A perturbation series with a proved remainder for a linear rotor in an axial field

A linear rotor has H = L² + V with V = gP and P = cos²θ, in units of its rotational constant. E₀ is its lowest energy. Enclose E₀ for every g ≥ 0.

Bounds are rounded outwards (lower ones down, upper ones up). Percentage gaps come from the rounded numbers as printed.

The ground state has no node, so work among functions of θ alone. Here ∇²ψ = ψ″ + ψ′ cot θ, with weight sin θ. Put c = cos θ ∈ [−1, 1].

For W = w(c) sin θ, E₀ lies between the extremes of the local energy of exp(−∫W), U = V + div W − W², where div W = 2cw − (1 − c²)dw/dc. Expand W = gW₁ + g²W₂, and make U constant order by order. At order k, div Wₖ must be a source's mean minus that source, where ⟨cⁿ⁺²⟩/⟨cⁿ⟩ = (n + 1)/(n + 3) and odd moments vanish.

Order 1. The source is P = c², with mean 1/3. So div W₁ = 1/3 − c² and W₁ = −(c/3) sin θ.

Order 2. The source is −W₁² = c⁴/9 − c²/9, with mean 1/45 − 1/27 = −2/135. So div W₂ = −c⁴/9 + c²/9 − 2/135 and W₂ = (2c/135 − c³/45) sin θ.

What remains is U = g/3 − 2g²/135 + g³A − g⁴W₂², with A = −2W₁W₂ = 2c⁶/135 − 2c⁴/81 + 4c²/405. Now
  (405/2)A + 1/12 = 3c⁶ − 5c⁴ + 2c² + 1/12 = 3c²(c² − 5/6)² + (1/12)(1 − c²) ≥ 0
  1/4 − (405/2)A = −3c⁶ + 5c⁴ − 2c² + 1/4 = (c² − 1/4)²(55/16 − 3c²) + (1/16)(c² − 3/4)² ≥ 0
and as |cⁿ sin θ| ≤ √(nⁿ/(n + 1)ⁿ⁺¹), |W₂| ≤ (1/135)(9√3/16 + 1) ≤ √(1/4556). So
  g/3 − 2g²/135 − g³/2430 − g⁴/4556 ≤ E₀ ≤ g/3 − 2g²/135 + g³/810

At three couplings, the last bounds on E₀ and their gap as a share of the second-order term are
g | lower | upper | numerical (uncertified) | size of that term | gap
1/2 | 0.162897 | 0.163118 | 0.163023 | 0.00370 | 6.0%
2 | 0.6006 | 0.6173 | 0.6113 | 0.0593 | 28%
8 | 0.60 | 2.36 | 1.96 | 0.948 | 186%